Weighted cluster bounds for the extended Hubbard model of poly(vinylidene 2,6-pyridinylene)

An infinite chain of C7H5N units is modelled by one π orbital on each of the sites A, B, C, E, F, G, L (carbon); D (imine nitrogen). Each cell's bonds, with the far end's cell offset in brackets, are of five types:
  α: A–B, with t = 2.6
  β: C–D, D–E, with t = 2.4
  γ: C–L, E–F, with t = 2.4
  δ: F–G, G–L, with t = 2.4
  ζ: A–C, E–A(1), with t = 2.2
Coordination numbers are 3 for A, C and E, 1 for B, and 2 for D, F, G and L.

  H = Σ_bonds [−t T_ij + V q_i q_j] + Σ_sites [(U/2) q_i² + ε q_i],

with T_ij = Σ_σ (c†_iσ c_jσ + h.c.) and q_i = n_i − 1. Here V = 3 and U = 8; ε = 0 on A, B, C, E, F, G and L; ε = −1.2 on D. Energies are in eV. There are n = 15/16 electrons per site, or 15/2 per cell (the neutral chain has 8 per cell, so it is doped), and e is the ground-state energy per site. How well do clusters of 2 to 7 sites bound e from below?

Bounds are rounded outwards (lower ones down, upper ones up), and levels are rounded down unless marked “about”. Unless stated otherwise, gaps and percentages come from the printed numbers.

Single bonds. Sharing each site's terms equally among its bonds writes H − μ Σ q_i, with μ = −7.5, as a sum of two-site operators h.
  α, 1 per cell (1 = A, 2 = B): h = −2.6 T_12 + 3 q_1 q_2 + (4/3) q_1² + 4 q_2² + 2.5 q_1 + 7.5 q_2. With N = 0 to 4 electrons the lowest levels are −5/3, −5.1831, −5.6207, 3.0347 and 55/3.
  β, 2 per cell (1 = C, 2 = D): h = −2.4 T_12 + 3 q_1 q_2 + (4/3) q_1² + 2 q_2² + 2.5 q_1 + 3.15 q_2. The levels are 41/60, −3.5584, −4.6772, 2.0030 and 719/60.
  γ, 2 per cell (1 = C, 2 = L): h = −2.4 T_12 + 3 q_1 q_2 + (4/3) q_1² + 2 q_2² + 2.5 q_1 + 3.75 q_2. The levels are 1/12, −3.8760, −4.7860, 2.2074 and 151/12.
  δ, 2 per cell (1 = F, 2 = G): h = −2.4 T_12 + 3 q_1 q_2 + 2(q_1² + q_2²) + 3.75(q_1 + q_2). The levels are −0.5, −4.15, 0.5 − 0.1√2329 ≥ −4.3260, 3.35 and 14.5.
  ζ, 2 per cell (1 = A, 2 = C): h = −2.2 T_12 + 3 q_1 q_2 + (4/3)(q_1² + q_2²) + 2.5(q_1 + q_2). The levels are 2/3, −101/30, −4.5699, 49/30 and 32/3.
A cell has ⟨Σ q_i⟩ = −0.5, so e ≥ [−5.6207 + 2 × (−4.6772) + 2 × (−4.786) + 2 × (−4.326) + 2 × (−4.5699) + 7.5 × 0.5]/8 ≥ −4.8237.

Upper bounds come from trial states. Uncorrelated sites, filled at random so as to minimize just the on-site terms, have energy 59/224. A Hartree–Fock state (local spins up to 0.18, a net spin of 0.03 per site) gives e ≤ −1.7829. Matrix-product states of bond dimension 16, 40 and 100 give e ≤ −1.9440, −1.9962 and −2.0047. A gap is the distance from a lower bound to −2.0047, relative to the energy 59/224 + 2.0047 ≈ 2.2681 gained over the uncorrelated sites.

Anderson's clusters. Averaging a ground state over the lattice's symmetries keeps its energy and gives equivalent terms equal means. The equivalent sites are C ~ E and F ~ L. So if a cluster operator h has the same total coefficient, for each type of term, as one cell of H − μ Σ q_i, then 8e + 0.5μ = ⟨h⟩, which is at least the lowest level λ of h over all sectors of particle number and Sᶻ. Each bound has its own best μ, and a cluster's means refer to a mixture of the lowest states of h with the right density. Several clusters (I, II, …) may share h, and then their λ add. In equal sharing, each of them counts once for every symmetric copy that it has per cell. The table gives the lower bound on e when each total is shared equally, and when the shares are optimized. Sites are named by position, so B1 is site B of cell 1.
row | sites | shape | bonds | largest sector | equal weights | optimized | gap | seconds
(a) | C0 D0 L0; A0 B0 C0; F0 G0 L0 | path; path; path | 1β 1γ; 1α 1ζ; 2δ | 9 | −3.0676 | −3.0589 | 46% | 0.3
(b) | C0 G0 L0; A0 B0 C0; C0 D0 E0 | path; path; path | 1γ 1δ; 1α 1ζ; 2β | 9 | −3.0616 | −3.0067 | 44% | 0.3
(c) | A0 C0 D0 L0; C0 F0 G0 L0; E0 A1 B1 C1 | star; path; star | 1β 1γ 1ζ; 1γ 2δ; 1α 2ζ | 36 | −2.8076 | −2.3700 | 16% | 0.5
(d) | A0 B0 C0 D0 L0; C0 D0 F0 G0 L0; C0 D0 E0 A1 C1 | tree; path; path | 1α 1β 1γ 1ζ; 1β 1γ 2δ; 2β 2ζ | 100 | −2.8405 | −2.3682 | 16% | 3
(e) | A0 C0 D0 G0 L0; E0 F0 A1 B1 C1; C0 E0 F0 G0 L0 | tree; tree; path | 1β 1γ 1δ 1ζ; 1α 1γ 2ζ; 2γ 2δ | 100 | −3.0000 | −2.3202 | 14% | 2
(f) | A0 B0 C0 D0 G0 L0; C0 D0 E0 F0 G0 L0; D0 E0 F0 A1 B1 C1 | tree; 6-ring; tree | 1α 1β 1γ 1δ 1ζ; 2β 2γ 2δ; 1α 1β 1γ 2ζ | 400 | −2.5552 | −2.2096 | 9.0% | 7
(g) | A0 B0 C0 D0 F0 G0 L0; C0 D0 E0 F0 A1 B1 C1 | tree; tree | 1α 1β 1γ 2δ 1ζ; 1α 2β 1γ 2ζ | 1225 | −2.5243 | −2.1874 | 8.1% | 9
(h) | D0 E0 F0 G0 A1 B1 C1; A0 C0 D0 E0 F0 G0 L0 | tree; 6-ring, one dangling site | 1α 1β 1γ 1δ 2ζ; 2β 2γ 2δ 1ζ | 1225 | −2.4147 | −2.1544 | 6.6% | 10
With equal weights (d) and (e) each lose to some smaller cluster. Optimized, (c) with 4 sites beats every equal-weight row.

Number the sites as listed, from 1. Row (a) has bonds β 12, γ 13 in I, α 12, ζ 13 in II and δ 12 23 in III. Its optimized weights, at μ = −2.44, round to
  h on I = −4.8 T_12 − 4.8 T_13 + 5.44 q_1² + 4 q_2² + 3.77 q_3² + 6 q_1 q_2 + 6 q_1 q_3 + 1.24 q_2 + 2.58 q_1 + 2.4 q_3.
  h on II = −2.6 T_12 − 4.4 T_13 + 4 q_1² + 4 q_2² + 2.56 q_3² + 3 q_1 q_2 + 6 q_1 q_3 + 2.44 q_1 + 2.44 q_2 + 2.3 q_3.
  h on III = −4.8(T_12 + T_23)/2 + 4.23(q_1² + q_3²)/2 + 4 q_2² + 6(q_1 q_2 + q_2 q_3)/2 + 2.48(q_1 + q_3)/2 + 2.44 q_2.
With 0, 1, 2, … electrons the lowest levels are about 18.99, −0.08, −11.351, −11.353, −8.05, 7.60, 31.43 on I; 12.38, −1.46, −9.14, −9.252, −4.39, 8.08, 26.74 on II; 9.31, −0.27, −5.085, −5.089, −3.04, 5.19, 19.15 on III. The proved minima give e ≥ [−11.3526 − 9.2517 − 5.0886 + 2.44 × 0.5]/8 ≥ −3.0592. A separate certificate, not shown, has less rounded coefficients, and its own minima over all particle numbers give −3.0589.

Row (b) has bonds γ 13, δ 23 in I, α 12, ζ 13 in II and β 12 23 in III. In its certificate, at μ = −2.51, h is the sum over rows of the coefficient times the average of the operators.
operators | equal share | mean at equal shares (uncertified) | optimized coefficient, rounded
q_i² on C and E, total 8:
  I: q_1² | 1/3 | 0.36 | 2.22
  II: q_3² | 1/3 | 0.47 | 4.29
  III: q_1², q_3² | 1/3 | 0.65 | 1.49
q_i on C and E, total 5.02:
  I: q_1 | 1/3 | 0.04 | 1.46
  II: q_3 | 1/3 | 0.09 | 2.96
  III: q_1, q_3 | 1/3 | −0.60 | 0.6
The terms that leave no choice add −4.8 T_13 − 4.8 T_23 + 8 q_3² + 4 q_2² + 6 q_1 q_3 + 6 q_2 q_3 + 5.02 q_3 + 2.51 q_2 on I; −2.6 T_12 − 4.4 T_13 + 4 q_1² + 4 q_2² + 3 q_1 q_2 + 6 q_1 q_3 + 2.51 q_1 + 2.51 q_2 on II; −4.8(T_12 + T_23)/2 + 4 q_2² + 6(q_1 q_2 + q_2 q_3)/2 + 1.31 q_2 on III.
The levels are about 17.23, −1.67, −10.957, −10.956, −8.46, 7.41, 35.21 on I; 13.31, −0.76, −8.492, −8.495, −3.11, 9.91, 29.27 on II; 9.58, −0.78, −5.856, −5.857, −5.861, 0.75, 13.40 on III. The proved minima give e ≥ [−10.9574 − 8.4948 − 5.8609 + 2.51 × 0.5]/8 ≥ −3.0073. A separate certificate with less rounded coefficients gives −3.0067. Equal weights let ⟨q_3⟩ in II exceed ⟨q_1⟩ in III by 0.69, and the optimum brings both to about −0.05.

Reweighting (b) gains 0.0549, or 5.2% of its gap at equal weights. By the unrounded bounds of separate runs, reweighting only q_i gives 70% of that gain and only q_i² gives 38%.

The gap 1.0020 of (b) splits among the terms of H by the difference of their uncertified means:
term | coefficient per site | mean in the bound | in the best trial state | part of the gap
T_ij on α bonds | −0.325 | 0.6410 | 1.4806 | −0.2729
T_ij on β bonds | −0.6 | 1.3824 | 1.1972 | 0.1111
T_ij on γ bonds | −0.6 | 1.4482 | 1.0408 | 0.2444
T_ij on ζ bonds | −0.55 | 1.8597 | 0.6942 | 0.6410
q_i² on A | 0.5 | 0.4465 | 0.4003 | −0.0231
q_i² on B | 0.5 | 0.0997 | 0.3198 | 0.1101
q_i² on D | 0.5 | 0.4645 | 0.3870 | −0.0388
q_i² on F and L | 1 | 0.4455 | 0.3734 | −0.0721
q_i² on G | 0.5 | 0.3391 | 0.3781 | 0.0195
q_i q_j on α bonds | 0.375 | −0.0606 | −0.2247 | −0.0615
q_i q_j on β bonds | 0.75 | −0.2649 | −0.1994 | 0.0491
q_i q_j on γ bonds | 0.75 | −0.2690 | −0.1529 | 0.0871
q_i q_j on ζ bonds | 0.75 | −0.3914 | −0.1075 | 0.2129
q_i on D | −0.15 | −0.0660 | 0.0819 | −0.0222
Three smaller terms, not listed, make up 0.0172. These approximate parts add up to 1.0018.

Result: −2.1544 ≤ e ≤ −2.0047 eV, a gap of 6.6%. The lower bound comes from row (h), by a separate certificate that is not shown. The best mean-field energy found, −1.7829, is too high by 0.2218 to 0.3715.